A sum of squares for the Ising model in a tilted field on a tree of seven sites

Each site has a spin ½ with Pauli matrices X, Y, Z, and a string is a product of these. Enclose the lowest eigenvalue E₀ of
  (a) H = −3Z₁Z₂ − 3Z₂Z₃ − 3Z₃Z₄ − 3Z₃Z₅ − 3Z₄Z₆ − 3Z₅Z₇ − X₁ − X₂ − X₃ − X₄ − X₅ − X₆ − X₇ − 2Z₁ − 2Z₂ − 2Z₃ − 2Z₄ − 2Z₅ − 2Z₆ − 2Z₇
  (b) H = Z₁Z₂ + Z₂Z₃ + Z₃Z₄ + Z₃Z₅ + Z₄Z₆ + Z₅Z₇ − 3X₁ − 2X₂ − 4X₃ − 2X₄ − 2X₅ − 3X₆ − 3X₇ − Z₁ − Z₂ − Z₃ − Z₄ − Z₅ − Z₆ − Z₇

Bounds are rounded outwards (lower ones down, upper ones up). Unless stated otherwise, percentages come from the rounded numbers as printed.

(a) Giving each term its own lowest eigenvalue, E₀ ≥ −39. The aim is to write the energy as a constant plus squares A†A, whose means cannot be negative. H is unchanged by the site permutations (1 6 7)(2 4 5) and (1 6)(2 4). Average the ground state over the group that these generate, and write ≃ between operators that then have equal means. Then H ≃ −9Z₁Z₂ − 9Z₂Z₃ − 3X₁ − 3X₂ − X₃ − 6Z₁ − 6Z₂ − 2Z₃. In A†A, two strings with real coefficients leave a cross term only if they commute, and a relative factor i reverses that. Take
  A₁ = 3 − X₇ − 3Z₇
    A₁² = 19 − 6X₇ − 18Z₇ ≃ 19 − 6X₁ − 18Z₁
  A₂ = 5 − 3Z₁Z₂ − X₂ − 2Z₂
    A₂² = 39 − 30Z₁Z₂ − 10X₂ − 20Z₂ + 12Z₁
  A₃ = 5Z₃ − 5Z₅ − iY₃
    A₃†A₃ = 51 − 50Z₃Z₅ − 10X₃ ≃ 51 − 50Z₂Z₃ − 10X₃
Let W = 5A₁² + 3A₂² + A₃†A₃, and compare it with the energy term by term:
operator | coefficient in W | in 10H
Z₁Z₂ | 3·(−30) = −90 | −90
Z₂Z₃ | −50 | −90
X₁ | 5·(−6) = −30 | −30
X₂ | 3·(−10) = −30 | −30
X₃ | −10 | −10
Z₁ | 5·(−18) + 3·12 = −54 | −60
Z₂ | 3·(−20) = −60 | −60
Z₃ | 0 | −20
1 | 5·19 + 3·39 + 51 = 263 | 0
So 10H ≃ W − 263 − 40Z₂Z₃ − 6Z₁ − 20Z₃. As ⟨W⟩ ≥ 0 and no string's mean exceeds 1 in size, E₀ ≥ (−263 − 40 − 6 − 20)/10 = −329/10 = −32.9.

For an upper bound, take the state with Z₁ = Z₂ = Z₃ = Z₄ = Z₅ = Z₆ = Z₇ = 1. Only products of the fixed strings have nonzero means, so ⟨Z₁Z₂⟩ = ⟨Z₂Z₃⟩ = ⟨Z₃Z₄⟩ = ⟨Z₃Z₅⟩ = ⟨Z₄Z₆⟩ = ⟨Z₅Z₇⟩ = 1, ⟨X₁⟩ = ⟨X₂⟩ = ⟨X₃⟩ = ⟨X₄⟩ = ⟨X₅⟩ = ⟨X₆⟩ = ⟨X₇⟩ = 0. This gives ⟨H⟩ = −3 − 3 − 3 − 3 − 3 − 3 − 2 − 2 − 2 − 2 − 2 − 2 − 2 = −32.

Hence −32.9 ≤ E₀ ≤ −32, a gap of 2.8% of the trial energy's depth below the spectrum's mean (at 0). Numerically (uncertified) E₀ ≈ −32.5321, so the upper bound has 59% of the slack. Of the unrounded lower bound's slack in the ground state, in shares rounded to add up, the squares in turn hold 23%, 39%, 19%, and the leftover terms 19%.

(b) Term by term, E₀ ≥ −32. Average as before. Then H ≃ 3Z₁Z₂ + 3Z₂Z₃ − 9X₁ − 6X₂ − 4X₃ − 3Z₁ − 3Z₂ − Z₃. Take
  A₁ = 6 − 6X₄ − 2Z₄ + 2iZ₄Y₆ − Z₄Z₅
    A₁†A₁ = 81 − 72X₄ − 24Z₄ − 12Z₄Z₅ − 24Y₄Y₆ + 4Z₅ ≃ 81 − 72X₂ − 20Z₂ − 12Z₂Z₄ − 24Y₁Y₂
  A₂ = 6 + 2Z₁Z₂ − 6X₁ − 2Z₁ − iZ₁Y₂
    A₂†A₂ = 81 + 24Z₁Z₂ − 72X₁ − 24Z₁ − 8Z₂ − 4X₂ + 12Y₁Y₂
  A₃ = 4 + Z₂Z₃ + Z₃Z₄ + Z₃Z₅ − 4X₃ − Z₃
    A₃² = 36 + 8Z₂Z₃ + 8Z₃Z₄ + 8Z₃Z₅ − 32X₃ − 8Z₃ + 2Z₂Z₄ + 2Z₂Z₅ − 2Z₂ + 2Z₄Z₅ − 2Z₄ − 2Z₅ ≃ 36 + 24Z₂Z₃ − 32X₃ − 8Z₃ + 6Z₂Z₄ − 6Z₂
Let W = A₁†A₁ + 2A₂†A₂ + 2A₃²:
operator | in W | in 16H
Z₁Z₂ | 2·24 = 48 | 48
Z₂Z₃ | 2·24 = 48 | 48
X₁ | 2·(−72) = −144 | −144
X₂ | −72 + 2·(−4) = −80 | −96
X₃ | 2·(−32) = −64 | −64
Z₁ | 2·(−24) = −48 | −48
Z₂ | −20 + 2·(−8) + 2·(−6) = −48 | −48
Z₃ | 2·(−8) = −16 | −16
Z₂Z₄ | −12 + 2·6 = 0 | 0
Y₁Y₂ | −24 + 2·12 = 0 | 0
1 | 81 + 2·81 + 2·36 = 315 | 0
So 16H ≃ W − 315 − 16X₂. Thus E₀ ≥ (−315 − 16)/16 = −331/16 = −20.6875.

For an upper bound, take these blocks side by side (unnormalized, with Z = 1 on ↑):
  4|↑↑⟩ + 3|↑↓⟩ + 4|↓↑⟩ + 2|↓↓⟩ on sites 1 and 2, with ⟨X₁⟩ = 44/45, ⟨Z₁⟩ = 1/9, ⟨X₂⟩ = 8/9, ⟨Z₂⟩ = 19/45, ⟨Z₁Z₂⟩ = −1/9
  5|↑↑↑⟩ + 5|↑↑↓⟩ + 5|↑↓↑⟩ + 3|↑↓↓⟩ + 6|↓↑↑⟩ + 6|↓↑↓⟩ + 4|↓↓↑⟩ + 3|↓↓↓⟩ on sites 3, 5 and 7, with ⟨X₃⟩ = 178/181, ⟨Z₃⟩ = −13/181, ⟨X₅⟩ = 164/181, ⟨Z₅⟩ = 63/181, ⟨X₇⟩ = 176/181, ⟨Z₇⟩ = 23/181, ⟨Z₃Z₅⟩ = −31/181, ⟨Z₅Z₇⟩ = −23/181
  4|↑↑⟩ + 4|↑↓⟩ + 3|↓↑⟩ + 2|↓↓⟩ on sites 4 and 6, with ⟨X₄⟩ = 8/9, ⟨Z₄⟩ = 19/45, ⟨X₆⟩ = 44/45, ⟨Z₆⟩ = 1/9, ⟨Z₄Z₆⟩ = −1/9
A term's mean is the product of its parts' means in the blocks. This gives ⟨H⟩ = −1/9 + (19/45)·(−13/181) + (−13/181)·(19/45) − 31/181 − 1/9 − 23/181 − 3·(44/45) − 2·(8/9) − 4·(178/181) − 2·(8/9) − 2·(164/181) − 3·(44/45) − 3·(176/181) − 1/9 − 19/45 + 13/181 − 19/45 − 63/181 − 1/9 − 23/181 ≤ −20.1364.

Hence −20.6875 ≤ E₀ ≤ −20.1364, a gap of 2.7% of the trial energy's depth below the spectrum's mean (at 0). Numerically E₀ ≈ −20.3373, so the lower bound has 64% of the slack. The squares hold 49%, 11%, 18%, and the leftover terms 22%.